Stability against breakup of charges (−1, −1, −2, +3, +1) of masses (5, 5, 5, 2, 1)

Five point charges move in continuous three-dimensional space, with H = Σ pᵢ²/2mᵢ + Σᵢ<ⱼ qᵢqⱼ/rᵢⱼ and ħ = 1. Particles 1 to 5 have charges −1, −1, −2, +3, +1 and masses 5, 5, 5, 2, 1. E is the bottom of the spectrum, at zero total momentum, with identical particles symmetric in space. Labels such as 14 name groups of particles. Is there a bound state, and by how much?

All bounds are rounded outwards (lower ones down, upper ones up), with T rounded up. Percentages come from the printed numbers and, except the first trial function's, are rounded down.

By the HVZ theorem the continuum starts at the lowest breakup into two fragments. A trial energy proves binding only against lower bounds on those. A fragment with no attraction counts as 0, and a pair with attraction −g/r and ν = 1/mᵢ + 1/mⱼ has −g²/(2ν). Triples are bounded below by a verified local energy (Barta) or by their pairs, and quadruples by a splitting into triples. Upper bounds come from Gaussians or from their own breakups. Rounded outwards:
14, 24: g = 3, ν = 0.7, energy [−6.4286, −6.4285]
15, 25: g = 1, ν = 1.2, energy [−0.4167, −0.4166]
34: g = 6, ν = 0.7, energy [−25.7143, −25.7142]
35: g = 2, ν = 1.2, energy [−1.6667, −1.6666]
124: [−11.2368, −11.2156], at least 74% below its pair 14
125: [−0.4525, −0.4507], at least 8.1% below its pair 15
134, 234: [−27.2756, −27.2202], at least 5.8% below its pair 34
135, 235: [−1.6691, −1.6666], not shown to be below its pair 35
145, 245: [−6.4388, −6.4285], not shown to be below its pair 14
345: [−25.7527, −25.7142], not shown to be below its pair 34
1234: [−27.7833, −27.3011]
1235: [−1.6696, −1.6666]
1245: [−11.2965, −11.2156]
1345, 2345: [−27.3750, −27.2204]

The breakups, up to symmetry, are:
fragments | their charges | energy
134 + 25 | 0, 0 | [−27.6923, −27.6368]
1234 + 5 | −1, +1 | [−27.7833, −27.3011]
1345 + 2 | +1, −1 | [−27.3750, −27.2204]
125 + 34 | −1, +1 | [−26.1668, −26.1649]
345 + 12 | +2, −2 | [−25.7527, −25.7142]
124 + 35 | +1, −1 | [−12.9035, −12.8822]
1245 + 3 | +2, −2 | [−11.2965, −11.2156]
135 + 24 | −2, +2 | [−8.0977, −8.0951]
145 + 23 | +3, −3 | [−6.4388, −6.4285]
1235 + 4 | −3, +3 | [−1.6696, −1.6666]
123 + 45 | −4, +4 | 0
The threshold is in [−27.7833, −27.6368]. If the lowest breakup has oppositely charged fragments, their 1/r tail binds them. So it's enough to get below the breakups whose fragments aren't oppositely charged, which lie at or above −27.6923 (134 + 25).

A first trial function is exp(−Σ aᵢⱼrᵢⱼ²), with a₁₄ = a₂₄ = 0.30, a₁₅ = a₂₅ = 0.070, a₃₄ = 21, a₃₅ = 0.026 and the rest zero. Its kinetic energy is (3/2)Σaν ≈ (3/2)(2 × 0.30 × 0.7 + 2 × 0.070 × 1.2 + 21 × 0.7 + 0.026 × 1.2) ≈ 22.98. Each ⟨1/r⟩ is √(8/(πΩ)), where Ω is the pair's resistance in a network of conductances aᵢⱼ: Ω₁₂ = 5.405, Ω₁₃ = Ω₂₃ = 3.004, Ω₁₄ = Ω₂₄ = 2.959, Ω₁₅ = Ω₂₅ = 7.416, Ω₃₄ = 0.04757, Ω₃₅ = 7.199, Ω₄₅ = 7.169. The potential energy is 0.6864 + 4 × 0.9207 − 6 × 0.9277 − 2 × 0.5860 − 6 × 7.317 − 2 × 0.5947 + 3 × 0.5960 ≈ −45.67. The total, about −22.69, is 18% short of −27.7833.

Sums of such Gaussians, symmetrized and with every aᵢⱼ locally optimized as a random search adds terms, under a growing cap on their widths, give in ball arithmetic the upper bounds U. Margins are relative, and rounded down.
Gaussians | U | margin below −27.7833 | below −27.6368 (no proof) | seconds
1 | −23.33 | −16.1% | −15.6% | 0.04
4 | −27.27 | −1.85% | −1.33% | 0.2
12 | −27.59 | −0.696% | −0.170% | 0.9
35 | −27.6956 | −0.316% | 0.212% | 2.6
100 | −27.7257 | −0.208% | 0.321% | 8.1
300 | −27.7312 | −0.188% | 0.341% | 37

U first passes −27.6923 with 35 Gaussians, so the system is bound. But U doesn't get below −27.7833, so no least binding energy is proved. A separate splitting of H into triples gives E ≥ −28.785, so the binding energy is at most 1.15.

In the last trial state (⟨1/r⟩ is rounded so as to raise the energy, and ⟨r⟩ is uncertified):
pairs | qᵢqⱼ | ⟨1/r⟩ | ⟨r⟩ | ⟨r⟩ of the pair alone
12 | +1 | 1.0189 | 1.30 | –
13, 23 | +2 | 1.9065 | 0.868 | –
14, 24 | −3 | 2.0461 | 0.867 | 0.350
15, 25 | −1 | 0.75858 | 1.91 | 1.80
34 | −6 | 8.4957 | 0.177 | 0.175
35 | −2 | 0.67728 | 2.02 | 0.900
45 | +3 | 0.67205 | 2.02 | –
Its potential energy is thus V ≤ −55.461, and its kinetic energy is found to be T ≤ 2.5809/m₁ + 2.5809/m₂ + 37.348/m₃ + 37.731/m₄ + 0.36420/m₅. For other masses the same state, best dilated, gives E ≤ −V²/(4T). That proves binding if it's below each breakup whose fragments don't have opposite charges, since a 1/r tail binds any that do. For a fragment of three or more, lighter particles keep the lower bound, and ones f times as heavy at worst multiply it by f. For example:
change | T | E ≤ | those breakups ≥ | verdict
m₁ × 0.8 | 27.861 | −27.600 | −27.693 (134 + 25) | undecided
m₁ × 1.25 | 27.629 | −27.832 | −34.512 (134 + 25) | undecided
m₃ × 0.8 | 29.600 | −25.979 | −27.693 (134 + 25) | undecided
m₃ × 1.25 | 26.238 | −29.307 | −34.512 (134 + 25) | undecided
m₄ × 0.8 | 32.449 | −23.698 | −27.693 (134 + 25) | undecided
m₄ × 1.25 | 23.959 | −32.095 | −34.512 (134 + 25) | undecided
m₅ × 0.8 | 27.823 | −27.638 | −27.621 (134 + 25) | bound
m₅ × 1.25 | 27.659 | −27.802 | −27.776 (134 + 25) | bound
m₁ and m₂ × 0.8 | 27.990 | −27.473 | −27.676 (134 + 25) | undecided
m₁ and m₂ × 1.25 | 27.526 | −27.936 | −34.526 (134 + 25) | undecided